Ising model on the triangular bilayer, with J₁, J₁′, J₂, J₃ and J₄

The infinite triangular bilayer consists of the integer points (x, y, z) with z = 0 or 1, with metric R² = x² + xy + y² + z². Each site has a spin σ = ±1, and H = Σ J σᵢσⱼ, counting each pair once, with couplings labelled by symmetry class.

class | R² | example | pairs per site
1 | 1 | (0,0,0) to (1,0,0), Δz = 0 | 3
1′ | 1 | (0,0,0) to (0,0,1), Δz = ±1 | 1/2
2 | 2 | (0,0,0) to (1,0,1) | 3
3 | 3 | (0,0,0) to (1,1,0) | 3
4 | 4 | (0,0,0) to (2,0,0), Δz = 0 | 3

Bound the ground-state energy per site, E₀, for (J₁, J₁′, J₂, J₃, J₄) = (3, −1, 1, 1, 1), (−10, 4, −3, 5, 2), (4, 1, 2, 3, 2), (3, −3, 3, −3, −1) and (5, 3, 2, 1, 2).

With spatial averages C = ⟨σᵢσⱼ⟩, the energy per site is E = 3J₁C₁ + (1/2)J₁′C₁′ + 3J₂C₂ + 3J₃C₃ + 3J₄C₄. An inequality that holds in every state of a small cluster can be averaged over all the cluster's symmetry images. That makes it a linear constraint on these moments in any configuration, periodic or not. Below, a, b, c, … are the values on a cluster's sites, in order, and brackets give the classes of their pairs. Each step adds a constraint that the last optimum violates, and minimizes E again. The steps were picked from a wider search, with the final certificate known.

For (3, −1, 1, 1, 1), E = 9C₁ − (1/2)C₁′ + 3C₂ + 3C₃ + 3C₄. Term by term, E ≥ −37/2 at the moments (C₁, C₁′, C₂, C₃, C₄) = (−1, 1, −1, −1, −1).
On the equilateral triangle a (0,0,0), b (1,0,0), c (0,1,0) [all pairs in class 1], ⟨(a+b+c)²⟩ = 3 + 6C₁ ≥ 1, as the sum is odd, so L₁ = 1 + 3C₁ ≥ 0. It was −2 at the last optimum; now linear programming gives E ≥ −25/2 at (−1/3, 1, −1, −1, −1).
On the right triangle a (0,0,0), b (2,0,0), c (1,0,1) [ac, bc in class 2; ab in 4], (a+b+c)² ≥ 1 gives L₂ = 1 + 2C₂ + C₄ ≥ 0. It was −2; now E ≥ −19/2 at (−1/3, 1, 0, −1, −1).
On (2,0,0), (0,1,0), (1,2,0) [all pairs in class 3], (a+b+c)² ≥ 1 gives L₃ = 1 + 3C₃ ≥ 0. It was −2; now E ≥ −15/2 at (−1/3, 1, 0, −1/3, −1).
On (0,0,0), (2,0,0), (0,2,0) [all pairs in class 4], (a+b+c)² ≥ 1 gives L₄ = 1 + 3C₄ ≥ 0. It was −2; now E ≥ −13/2 at (−1/3, 1, −1/3, −1/3, −1/3).
On a (0,0,0), b (1,0,0), c (2,0,0), d (0,1,0), e (1,1,0) [ab, ad, bc, bd, be, ce, de in 1; ae, cd in 3; ac in 4], ⟨(a+b+c+d+e)²⟩ = 5 + 14C₁ + 4C₃ + 2C₄ ≥ 1, so L₅ = 2 + 7C₁ + 2C₃ + C₄ ≥ 0. It was −4/3; now E ≥ −67/14 at (−1/7, 1, −1/3, −1/3, −1/3).
On a (0,−1,0), b (−1,0,0), c (1,0,0), d (0,1,0), e (0,0,1) [ab, cd in 1; ae, be, ce, de in 2; ac, bd in 3; ad, bc in 4], ⟨(a+b+c+d+e)²⟩ = 5 + 4C₁ + 8C₂ + 4C₃ + 4C₄ ≥ 1, so L₆ = 1 + C₁ + 2C₂ + C₃ + C₄ ≥ 0. It was −10/21; now E ≥ −9/2 at (−1/3, 1, −1/3, 1/3, −1/3).
The certificate is E + 9/2 = (9/10)L₂ + (1/10)L₄ + (6/5)L₅ + (3/5)L₆ + (1/2)(1 − C₁′), in which no term is negative. From above, a search of periodic cells suggests σ = −1 only where x − y ≡ 0, 1 mod 4 (8-site cell). Per cell 16 of 24, 0 of 4, 16 of 24, 8 of 24 and 16 of 24 pairs are antiparallel, which matches the optimum, so E₀ = −9/2.
Relative to the ordering energy (a uniformly random configuration’s energy minus this one’s), 9/2, the gap went 311%, 178%, 111%, 67%, 44%, 6.3%, 0, and dropping one constraint reopens it to 4.4% (L₄), 22% (L₅) or 6.3% (L₆). Dropping just L₂ costs nothing. For general couplings the multipliers are (12J₁ + 15J₂ − 42J₃)/10 on L₂, (2J₃ + 10J₄ − 2J₁ − 5J₂)/10 on L₄, (3J₁ − 3J₃)/5 on L₅, (21J₃ − 6J₁)/5 on L₆ and −J₁′/2 on (1 − C₁′). Varying J₃ alone, the proof holds for 6/7 ≤ J₃ ≤ 17/14.

For (−10, 4, −3, 5, 2), E = −30C₁ + 2C₁′ − 9C₂ + 15C₃ + 6C₄. With L₁ to L₆, E ≥ −48 at (1, −1, 1, −1/3, −1/3).
On (0,0,0), (1,0,0), (1,1,0) [ab, bc in 1; ac in 3], (a−b+c)² ≥ 1 gives L₇ = 1 − 2C₁ + C₃ ≥ 0. It was −4/3; now E ≥ −28 at (1, −1, 1, 1, −1/3).
On the sites of L₂, (a+b−c)² ≥ 1 gives L₈ = 1 − 2C₂ + C₄ ≥ 0. It was −4/3; now E ≥ −22 at (1, −1, 1/3, 1, −1/3).
On (0,0,0), (1,0,0), (0,0,1) [ab in 1; ac in 1′; bc in 2], (a−b+c)² ≥ 1 gives L₉ = 1 − C₁ + C₁′ − C₂ ≥ 0. It was −4/3; now E ≥ −62/3 at (1/3, −1/3, 1/3, −1/3, −1/3).
On a (1,−1,0), b (−1,0,0), c (0,0,0), d (0,1,0), e (0,0,1) [ac, bc, cd in 1; ce in 1′; ae, be, de in 2; ab, ad, bd in 3], ⟨(a+b−c+d−e)²⟩ = 5 − 6C₁ + 2C₁′ − 6C₂ + 6C₃ ≥ 1, so L₁₀ = 2 − 3C₁ + C₁′ − 3C₂ + 3C₃ ≥ 0. It was −4/3; now E ≥ −20 at (2/3, 0, 1/3, 1/3, −1/3).
On (0,0,0), (1,0,0), (2,0,0) [ab, bc in 1; ac in 4], (a−b+c)² ≥ 1 gives L₁₁ = 1 − 2C₁ + C₄ ≥ 0. It was −2/3; now E ≥ −18 at (1/3, 1, 1/3, −1/3, −1/3).
The certificate is E + 18 = (1/2)L₄ + 9L₇ + (3/2)L₈ + 2L₁₀ + 3L₁₁. Take σ = −1 only where y ≡ 0, 1 mod 4 (8-site cell). Per cell 8 of 24, 0 of 4, 8 of 24, 16 of 24 and 16 of 24 pairs are antiparallel, which matches the optimum, so E₀ = −18.
Relative to the ordering energy, 18, the gap went 167%, 56%, 22%, 15%, 11%, 0, and dropping one constraint reopens it to 33% (L₇), 15% (L₁₀) or 11% (L₁₁). Dropping just L₄ or L₈ costs nothing. The simpler choice of σ = +1 everywhere has moments (1, 1, 1, 1, 1), so the certificate's nonzero term is L₄ = 4, and it lies (1/2)·4 = 2 above the lower bound.

For (4, 1, 2, 3, 2), E = 12C₁ + (1/2)C₁′ + 6C₂ + 9C₃ + 6C₄. With L₁ to L₁₁, E ≥ −109/14 at (−1/7, −1, −2/21, −1/3, −1/3).
On the sites of L₉, (a+b+c)² ≥ 1 gives L₁₂ = 1 + C₁ + C₁′ + C₂ ≥ 0. It was −5/21; now E ≥ −23/3 at (−1/7, −16/21, −2/21, −1/3, −1/3).
On the centred hexagon a (1,0,0), b (2,0,0), c (0,1,0), d (1,1,0), e (2,1,0), f (0,2,0), g (1,2,0) [ab, ac, ad, bd, be, cd, cf, de, df, dg, eg, fg in 1; ae, af, bc, bg, cg, ef in 3; ag, bf, ce in 4], ⟨(a+b+c+d+e+f+g)²⟩ = 7 + 24C₁ + 12C₃ + 6C₄ ≥ 1, so L₁₃ = 1 + 4C₁ + 2C₃ + C₄ ≥ 0. It was −4/7; now E ≥ −77/12 at (0, −5/6, −1/6, −1/3, −1/3).
On a (1,0,0), b (2,0,0), c (0,1,0), d (2,1,0), e (0,2,0), f (1,2,0), g (1,1,1) [ab, ac, bd, ce, df, ef in 1; ag, bg, cg, dg, eg, fg in 2; ad, ae, bc, bf, cf, de in 3; af, be, cd in 4], ⟨(a+b+c+d+e+f+g)²⟩ = 7 + 12C₁ + 12C₂ + 12C₃ + 6C₄ ≥ 1, so L₁₄ = 1 + 2C₁ + 2C₂ + 2C₃ + C₄ ≥ 0. It was −1/3; now E ≥ −11/2 at (0, −1, 0, −1/3, −1/3).
The certificate is E + 11/2 = (1/6)L₃ + (7/12)L₄ + (1/2)L₁₂ + (3/2)L₁₃ + (11/4)L₁₄. Take σ = −1 only where 2x − y + 4z ≡ 0, 1, 2, 3 mod 8 (16-site cell). Per cell 24 of 48, 8 of 8, 24 of 48, 32 of 48 and 32 of 48 pairs are antiparallel, which matches the optimum, so E₀ = −11/2.
Relative to the ordering energy, 11/2, the gap went 42%, 39%, 17%, 0, and dropping one constraint reopens it to 18% (L₄), 16% (L₁₃) or 17% (L₁₄). Dropping just L₃ or L₁₂ costs nothing. As C₁ = −(1/6)L₃ − (1/12)L₄ + (1/4)L₁₃, any configuration within ε of E₀ has −ε ≤ C₁ ≤ (1/6)ε.

For (3, −3, 3, −3, −1), E = 9C₁ − (3/2)C₁′ + 9C₂ − 9C₃ − 3C₄. With L₁ to L₁₄, E ≥ −51/2 at (−1/3, 1, −1, 1, 1).
On (0,0,0), (2,0,0), (0,1,0) [ac in 1; bc in 3; ab in 4], (a−b+c)² ≥ 1 gives L₁₅ = 1 + C₁ − C₃ − C₄ ≥ 0. It was −4/3; now E ≥ −31/2 at (−1/3, 1, −1/3, 1, −1/3).
The certificate is E + 31/2 = (1/2)L₁ + (9/2)L₂ + (15/2)L₁₅ + (3/2)(1 − C₁′) + (3/2)(1 − C₃). Take σ = +1 only where x − y ≡ 0 mod 3 (6-site cell). Per cell 12 of 18, 0 of 3, 12 of 18, 0 of 18 and 12 of 18 pairs are antiparallel, which matches the optimum, so E₀ = −31/2.
Relative to the ordering energy, 31/2, the gap went 65%, 0, and dropping one constraint reopens it to 26% (L₂) or 65% (L₁₅). Dropping just L₁ costs nothing. For general couplings the multipliers are (2J₁ − J₂ + 2J₄)/2 on L₁, 3J₂/2 on L₂, (3J₂ − 6J₄)/2 on L₁₅, −J₁′/2 on (1 − C₁′) and (6J₄ − 3J₂ − 6J₃)/2 on (1 − C₃). Varying J₃ alone, the proof holds for J₃ ≤ −5/2.

For (5, 3, 2, 1, 2), E = 15C₁ + (3/2)C₁′ + 6C₂ + 3C₃ + 6C₄. With L₁ to L₁₅, E ≥ −17/2 at (−1/3, −1/3, −1/3, 1/3, −1/3).
On a (0,0,0), b (1,0,0), c (0,1,0), d (0,0,1), e (1,0,1) [ab, ac, bc, de in 1; ad, be in 1′; ae, bd, cd, ce in 2], ⟨(a+b+c+d+e)²⟩ = 5 + 8C₁ + 4C₁′ + 8C₂ ≥ 1, so L₁₆ = 1 + 2C₁ + C₁′ + 2C₂ ≥ 0. It was −2/3; now E ≥ −15/2 at (−1/3, 1/3, −1/3, 1/3, −1/3).
On a (0,−1,0), b (1,−1,0), c (−1,0,0), d (0,0,0), e (1,0,0), f (−1,1,0), g (0,1,0), k (0,0,1) [ab, ac, ad, bd, be, cd, cf, de, df, dg, eg, fg in 1; dk in 1′; ak, bk, ck, ek, fk, gk in 2; ae, af, bc, bg, cg, ef in 3; ag, bf, ce in 4], ⟨(a+b+c+2d+e+f+g+k)²⟩ = 11 + 36C₁ + 4C₁′ + 12C₂ + 12C₃ + 6C₄ ≥ 1, so L₁₇ = 5 + 18C₁ + 2C₁′ + 6C₂ + 6C₃ + 3C₄ ≥ 0. It was −4/3; now E ≥ −41/6 at (−1/3, 1/3, −1/3, 5/9, −1/3).
The certificate is E + 41/6 = (5/3)L₁ + L₂ + (7/6)L₄ + (1/2)L₁₆ + (1/2)L₁₇. Take σ = −1 only where x − y + 3z ≡ 0, 1, 3 mod 6 (12-site cell). Per cell 24 of 36, 2 of 6, 24 of 36, 8 of 36 and 24 of 36 pairs are antiparallel, which matches the optimum, so E₀ = −41/6.
Relative to the ordering energy, 41/6, the gap went 24%, 9.8%, 0, and dropping one constraint reopens it to 9.8% (L₁), 3.9% (L₂), 34% (L₄), 4.9% (L₁₆) or 9.8% (L₁₇). The simpler choice of σ = −1 only where x − y ≡ 0, 1 mod 4 (8-site cell) has moments (−1/3, 1, −1/3, 1/3, −1/3), so the certificate's nonzero term is L₁₆ = 2/3, and it lies (1/2)·(2/3) = 1/3 above the lower bound.

The searches whose results were kept took 0.04 s, with candidate clusters and inequalities already listed.